A donor in a prolate valley and a magnetic field

The masses along x, y and z are 1, 1 and 20. In effective atomic units H = ½(p_x + A_x)² + ½(p_y + A_y)² + 0.025p_z² − 1/r, with A = 0.025(−y, x, 0) for a field B = 0.05. Enclose E, the lowest level with L_z = m = −1 and odd parity under z → −z, in the 3D continuum.

Bounds are rounded outwards (lower ones down, upper ones up). Gaps and percentages come from the printed numbers.

Without the attraction the spectrum starts at E₀ = 0.025, the lowest Landau level.

Lowering every inverse mass to 0.05 and dropping the harmonic term leaves a Coulomb level with n = 3, so E ≥ −1/(2·0.05·3²) − 0.025 ≥ −1.1362. The kinetic energy contains 0.025(p_x² + p_y² + p_z²) and 0.475(p_x² + p_y²). Each can take part of the charge, as a Coulomb problem in 3 and 2 dimensions with n ≥ 3 and 3/2. Shares in the ratio 0.45 : 2.1375 give E ≥ −1/5.175 − 0.025 ≥ −0.2183. From above, the trial function r² e^(−λr) with nℓ = 3d has ⟨H⟩ = (83/280)λ² − (1/3)λ − 0.025 + 0.0025/λ², and λ = 0.6 gives E ≤ −0.1113.

To prove E ≥ ε, show that H − ε has no negative eigenvalue. For a share t of the kinetic energy, write H − ε = [t(p² + λ²)/2 − 1/r] + W. The bracket is diagonal in the Sturmians, which are Coulomb functions with the common exponent λ and ⟨1/r⟩ = 1. Its entries are tλn − 1, with n = radial nodes + ℓ + 1, so only the first few are negative. W is a sum of squares ‖Xψ‖². Projecting each Xψ on a few Sturmians can only lower it, and leaves a finite matrix (Bazley–Fox).

Take t = 0.05, λ = 4.6 and ε = −0.5066, so that W = 0.475|p_x − ip_y − 0.025i(x − iy)|² + 0.000015625(x² + y²) + 0.0001 in this sector, where |X|² means X†X. Drop the last term, which is positive. Let c₁ to c₈ be ψ's coefficients on (nℓ) = 3d, 4d, 5d, 5g, 6d, 6g, 7d, 7g. The bracket is nonnegative on all others, and on these it gives
  −0.31c₁² − 0.08c₂² + 0.15c₃² + 0.15c₄² + 0.38c₅² + 0.38c₆² + 0.61c₇² + 0.61c₈².
Projected on n ≤ 5, the term in |p_x − ip_y − 0.025i(x − iy)|² adds
  3.611(c₁ + 0.3329c₂ − 0.2191c₃ + 0.5390c₄ − 0.1090c₅ + 0.1709c₆ + 3.822e-4 c₇ − 4.724e-4 c₈)²
  + 3.443(c₂ + 0.009865c₃ − 0.003709c₄ − 0.3351c₅ + 0.5256c₆ + 0.001168c₇ − 0.001444c₈)².
The term in x² + y² adds
  3.853e-6(c₁ − 1.225c₂ + 0.6547c₃ − 0.6682c₄ − 0.1336c₅ + 0.2113c₆)²
  + 5.779e-6(c₂ − 1.604c₃ + 0.3637c₄ + 0.9820c₅ − 0.7476c₆ − 0.2182c₇ + 0.2697c₈)²
  + 2.504e-6(c₃ − 1.460c₅ + 0.5653c₇)²
  + 2.898e-6(c₄ − 0.8514c₆ + 0.2282c₈)²
  + 5.835e-7(c₅ − 0.6667c₇)²
  + 1.868e-6(c₆ − 0.4264c₈)².
The sum has the diagonal 3.30, 3.76, 0.324, 1.20, 0.810, 1.44, 0.610, 0.610. Eliminating c₈ down to c₁ gives the pivots 0.610, 0.610, 1.44, 0.494, 1.12, 0.172, 0.685, 0.077. With no negative pivots, E ≥ −0.5066.

Now every square is projected on n ≤ N + 1 and ℓ ≤ max ℓ + 1. The upper bound is Rayleigh–Ritz's on n ≤ N, with its own λ, and both are checked in interval arithmetic.
N | max ℓ | functions | λ | t | lower | upper | gap/binding | seconds, given λ
3 | 2 | 1 | 5 | 0.049 | −0.62 | −0.111 | 2.8 | 0.1
4 | 3 | 2 | 4.5 | 0.049 | −0.49 | −0.111 | 2.1 | 0.1
5 | 4 | 4 | 3.5 | 0.049 | −0.35 | −0.135 | 1.2 | 0.1
7 | 6 | 9 | 3 | 0.049 | −0.212 | −0.1461 | 0.37 | 0.1
9 | 8 | 16 | 2.5 | 0.049 | −0.168 | −0.1507 | 0.097 | 0.1
12 | 11 | 30 | 2 | 0.049 | −0.1558 | −0.1530 | 0.016 | 0.1
16 | 15 | 56 | 2 | 0.049 | −0.15437 | −0.15408 | 0.0016 | 0.1
22 | 19 | 108 | 2.5 | 0.049 | −0.1542621 | −0.154238 | 1.3e-4 | 0.1
30 | 23 | 198 | 2.5 | 0.049 | −0.15425484 | −0.1542526 | 1.2e-5 | 0.2
42 | 29 | 378 | 2.5 | 0.049 | −0.154254186 | −0.154254115 | 4.0e-7 | 0.4
The binding energy obeys 0.179254115 ≤ E₀ − E ≤ 0.179254186, and relative gaps use its lower end. The earlier lower bounds fall short of the best upper one by 548% (heaviest mass), 36% (split charge) and 197% (the worked projection).

At N = 30 and ε = −0.15425484, W = 0.4755|p_x − ip_y − 0.025i(x − iy)|² + 0.0000153125(x² + y²) + 0.0005p_z² + 0.02367984. Without the term in |p_x − ip_y − 0.025i(x − iy)|², the bound is −1.11; without x² + y², the bound is −0.15455; without p_z², the bound is −0.15480.

Keeping only the lowest angular momenta, at N = 30 and the same λ, with t searched afresh:
max ℓ | its weight in ψ at N = 42 (uncertified) | lower | upper
2 | 0.5511 | none found | −0.111
4 | 0.2922 | −0.57 | −0.135
6 | 0.1072 | −0.220 | −0.1464
8 | 0.0346 | −0.1617 | −0.1511
10 | 0.0105 | −0.1557 | −0.1531

The best Ritz function's moments (uncertified), with the first trial's in brackets, are ⟨1/r⟩ ≈ 0.282 (0.200), ⟨x² + y²⟩ ≈ 18.9 (22.2), ⟨z²⟩ ≈ 2.24 (16.7), ⟨p_x² + p_y²⟩ ≈ 0.241 (0.206) and ⟨p_z²⟩ ≈ 1.06 (0.154).

Other levels, bounded the same way:
sector | level | lower | upper | level − E ≥ | ≤
m = 0, even in z | 1 | −1.05094 | −1.05089 | −0.89669 | −0.89663
m = 0, odd in z | 1 | −0.51206 | −0.51205 | −0.35781 | −0.35779
m = −1, even in z | 1 | −0.20497 | −0.20494 | −0.05072 | −0.05068

Varying B:
B | E₀ | binding at least | at most
0.015 | 0.0075 | 0.14990 | 0.14991
0.035 | 0.0175 | 0.16734 | 0.16735
0.05 | 0.025 | 0.17925 | 0.17926
0.07 | 0.035 | 0.19379 | 0.19382